Ground-state bootstrap of a ring of double wells with one diagonal

On the whole of ℝ⁴, with ħ = 1, H = ½(p_x² + p_y² + p_z² + p_w²) + V and
  V = −(x² + y² + z² + w²) + 0.5(x⁴ + y⁴ + z⁴ + w⁴) + 0.1[(x − w)⁴ + (x − y)⁴ + (x − z)⁴ + (y − z)⁴ + (z − w)⁴] + 0.5x.
Bound the ground energy E₀ on both sides.

Bounds, including derived ones, are rounded outwards (lower ones down, upper ones up). Widths and growth factors come from the printed numbers.

Expanded, V = 0.8x⁴ − 0.4x³y − 0.4x³z − 0.4x³w + 0.6x²y² + 0.6x²z² + 0.6x²w² − 0.4xy³ − 0.4xz³ − 0.4xw³ + 0.7y⁴ − 0.4y³z + 0.6y²z² − 0.4yz³ + 0.8z⁴ − 0.4z³w + 0.6z²w² − 0.4zw³ + 0.7w⁴ − x² − y² − z² − w² + 0.5x. The ground state is invariant under (y, w) → (w, y). The partial derivatives of V are
  V_x = 3.2x³ − 1.2x²y − 1.2x²z − 1.2x²w + 1.2xy² + 1.2xz² + 1.2xw² − 0.4y³ − 0.4z³ − 0.4w³ − 2x + 0.5
  V_y = −0.4x³ + 1.2x²y − 1.2xy² + 2.8y³ − 1.2y²z + 1.2yz² − 0.4z³ − 2y
  V_z = −0.4x³ + 1.2x²z − 1.2xz² − 0.4y³ + 1.2y²z − 1.2yz² + 3.2z³ − 1.2z²w + 1.2zw² − 0.4w³ − 2z
  V_w = −0.4x³ + 1.2x²w − 1.2xw² − 0.4z³ + 1.2z²w − 1.2zw² + 2.8w³ − 2w
Stationarity, ⟨[H, O]⟩ = 0, gives
  O = xp_x: ⟨p_x²⟩ = 3.2⟨x⁴⟩ − 1.2⟨x³y⟩ − 1.2⟨x³z⟩ − 1.2⟨x³w⟩ + 1.2⟨x²y²⟩ + 1.2⟨x²z²⟩ + 1.2⟨x²w²⟩ − 0.4⟨xy³⟩ − 0.4⟨xz³⟩ − 0.4⟨xw³⟩ − 2⟨x²⟩ + 0.5⟨x⟩
  O = yp_y: ⟨p_y²⟩ = −0.4⟨x³y⟩ + 1.2⟨x²y²⟩ − 1.2⟨xy³⟩ + 2.8⟨y⁴⟩ − 1.2⟨y³z⟩ + 1.2⟨y²z²⟩ − 0.4⟨yz³⟩ − 2⟨y²⟩
  O = zp_z: ⟨p_z²⟩ = −0.4⟨x³z⟩ + 1.2⟨x²z²⟩ − 1.2⟨xz³⟩ − 0.4⟨y³z⟩ + 1.2⟨y²z²⟩ − 1.2⟨yz³⟩ + 3.2⟨z⁴⟩ − 1.2⟨z³w⟩ + 1.2⟨z²w²⟩ − 0.4⟨zw³⟩ − 2⟨z²⟩
  O = p_x: 3.2⟨x³⟩ − 1.2⟨x²y⟩ − 1.2⟨x²z⟩ − 1.2⟨x²w⟩ + 1.2⟨xy²⟩ + 1.2⟨xz²⟩ + 1.2⟨xw²⟩ − 0.4⟨y³⟩ − 0.4⟨z³⟩ − 0.4⟨w³⟩ − 2⟨x⟩ + 0.5 = 0
  O = p_y: −0.4⟨x³⟩ + 1.2⟨x²y⟩ − 1.2⟨xy²⟩ + 2.8⟨y³⟩ − 1.2⟨y²z⟩ + 1.2⟨yz²⟩ − 0.4⟨z³⟩ − 2⟨y⟩ = 0
  O = xp_y − yp_x: −0.4⟨x⁴⟩ − 2⟨x³y⟩ + 1.2⟨x²yz⟩ + 1.2⟨x²yw⟩ + 1.6⟨xy³⟩ − 1.2⟨xy²z⟩ − 1.2⟨xyw²⟩ − 0.4⟨xz³⟩ + 0.4⟨y⁴⟩ + 0.4⟨yz³⟩ + 0.4⟨yw³⟩ − 0.5⟨y⟩ = 0
So E₀ = ⟨ε⟩, with ε = 2.4x⁴ − 1.2x³y − 1.2x³z − 1.2x³w + 1.8x²y² + 1.8x²z² + 1.8x²w² − 1.2xy³ − 1.2xz³ − 1.2xw³ + 2.1y⁴ − 1.2y³z + 1.8y²z² − 1.2yz³ + 2.4z⁴ − 1.2z³w + 1.8z²w² − 1.2zw³ + 2.1w⁴ − 2x² − 2y² − 2z² − 2w² + 0.75x.

Every state has ⟨O†O⟩ ≥ 0, and the ground state also has ⟨O†[H, O]⟩ ≥ 0, as O cannot lower its energy. For O = ∂_x + W, with a polynomial W, these are ⟨P⟩ ≥ 0 and ⟨N⟩ ≥ 0, where
  P = xV_x + W² − W_x, N = ½V_xx − 2WV_x + 0.5|∇W|², and likewise in the other variables.

From above:
  O = ∂_x + 2.3x − 0.1y − 0.1w: N₁ = −14.72x⁴ + 6.16x³y + 5.52x³z + 6.16x³w − 5.76x²y² − 0.24x²yz − 0.48x²yw − 5.52x²z² − 0.24x²zw − 5.76x²w² + 2.08xy³ + 0.24xy²w + 0.24xyz² + 0.24xyw² + 1.84xz³ + 0.24xz²w + 2.08xw³ − 0.08y⁴ − 0.08y³w − 0.08yz³ − 0.08yw³ − 0.08z³w − 0.08w⁴ + 14x² − 1.6xy − 1.2xz − 1.6xw + 0.6y² + 0.6z² + 0.6w² − 2.3x + 0.1y + 0.1w + 1.655
  O = ∂_y − 0.1x + 2.3y − 0.1z: N₂ = −0.08x⁴ + 2.08x³y − 0.08x³z − 5.76x²y² + 0.24x²yz + 6.08xy³ − 0.48xy²z + 0.24xyz² − 0.08xz³ − 12.88y⁴ + 6.08y³z − 5.76y²z² + 2.08yz³ − 0.08z⁴ + 0.6x² − 1.6xy + 13.4y² − 1.6yz + 0.6z² + 1.655
  O = ∂_z − 0.1y + 2.3z − 0.1w: N₃ = −0.08x³y + 1.84x³z − 0.08x³w + 0.24x²yz − 5.52x²z² + 0.24x²zw − 0.24xyz² + 5.52xz³ − 0.24xz²w − 0.08y⁴ + 2.08y³z − 0.08y³w − 5.76y²z² + 0.24y²zw + 6.16yz³ − 0.48yz²w + 0.24yzw² − 0.08yw³ − 14.72z⁴ + 6.16z³w − 5.76z²w² + 2.08zw³ − 0.08w⁴ + 0.6x² − 1.2xz + 0.6y² − 1.6yz + 14z² − 1.6zw + 0.6w² + 1.655
  O = ∂_w − 0.1x − 0.1z + 2.3w: N₄ = −0.08x⁴ − 0.08x³z + 2.08x³w + 0.24x²zw − 5.76x²w² − 0.08xz³ + 0.24xz²w − 0.48xzw² + 6.08xw³ − 0.08z⁴ + 2.08z³w − 5.76z²w² + 6.08zw³ − 12.88w⁴ + 0.6x² − 1.6xw + 0.6z² − 1.6zw + 13.4w² + 1.655
  −ε − 0.2N₁ − 0.2N₂ − 0.2N₃ − 0.2N₄ + 0.1V_x = 0.576x⁴ − 0.432x³y − 0.24x³z − 0.432x³w + 0.504x²y² − 0.048x²yz + 0.096x²yw + 0.408x²z² − 0.048x²zw + 0.504x²w² − 0.432xy³ + 0.096xy²z − 0.048xy²w − 0.048xyz² − 0.048xyw² − 0.24xz³ − 0.048xz²w + 0.096xzw² − 0.432xw³ + 0.508y⁴ − 0.432y³z + 0.032y³w + 0.504y²z² − 0.048y²zw − 0.432yz³ + 0.096yz²w − 0.048yzw² + 0.032yw³ + 0.576z⁴ − 0.432z³w + 0.504z²w² − 0.432zw³ + 0.508w⁴ + 0.32x³ − 0.12x²y − 0.12x²z − 0.12x²w + 0.12xy² + 0.12xz² + 0.12xw² − 0.04y³ − 0.04z³ − 0.04w³ − 1.16x² + 0.64xy + 0.48xz + 0.64xw − 0.92y² + 0.64yz − 1.16z² + 0.64zw − 0.92w² − 0.49x − 0.02y − 0.02w − 1.274
This is −2.6 plus a sum of squares, whose exact Gram matrix has size 15.
Hence E₀ ≤ 2.6.

Give weight 1 to x, y, z and w and weight 2 to each momentum. Both conditions, for all O up to a total weight, and stationarity, for products of two such O, form a semidefinite program in the moments. Its least and greatest ⟨H⟩ bound E₀, and its duals are checked exactly. The width between the bounds is relative to the zero-point energy, E₀ − min V ≈ 3.57.

constraints | free moments | lower | upper | width | seconds
⟨V⟩ with position moments only | 45 | −2.5281 | none | — | 0.07
weight 2, without ⟨O†[H, O]⟩ ≥ 0 | 39 | −0.02 | none | — | 0.1
weight 2 (19 operators) | 63 | −0.02 | 2.21 | 0.62 | 0.2
weight 3 (55 operators) | 235 | 1.010 | 1.30 | 0.081 | 13

Trial states give E₀ ≤ 1.17 (Hartree product) and E₀ ≤ 1.041 (20 oscillator states a variable).

With constraints left out at weight 3, each bound's distance from the opposite end of the best interval, [1.010, 1.041], grows by the factor in brackets:

restriction | lower | upper
no O above weight 2 mixes variables | 0.89 (×4.9) | 1.44 (×1.5)
⟨O†[H, O]⟩ ≥ 0 only to weight 2, stationarity kept | −0.02 (×34) | 2.21 (×4.1)
⟨O†O⟩ only to weight 2 | −0.02 (×34) | 2.19 (×4.1)
no O of weight 3 acts on x | 0.72 (×10) | 1.64 (×2.2)
no O of weight 3 acts on y or w | 0.37 (×22) | 1.83 (×2.8)

The same constraints bound other means. The further columns are uncertified.

mean of | certified at weight 3 | a loose optimum at weight 2, without ⟨O†[H, O]⟩ ≥ 0 | Hartree product state
x | [−0.61, −0.25] | −0.12 | −0.62
y | [−0.46, −0.07] | −0.026 | −0.47
z | [−0.47, −0.08] | −0.028 | −0.48
x² | [0.51, 0.72] | 0.73 | 0.66
y² | [0.48, 0.63] | 0.84 | 0.56
z² | [0.45, 0.61] | 0.74 | 0.53
xy | [0.19, 0.38] | 0.41 | 0.29
zw | [0.17, 0.34] | 0.42 | 0.23
yw | [0.10, 0.30] | 0.38 | 0.22

The covariance of x and y is in [−0.10, 0.37], which leaves its sign open. The variance of y is at least 0.268, so the dipole sum rule makes its polarizability at least 4 × 0.268² ≥ 0.287. The harmonic approximation min V + ½Σω, with min V ≈ −2.528 and ω ≈ 2.00, 2.00, 2.00, 2.32, gives 1.632, which is provably too high.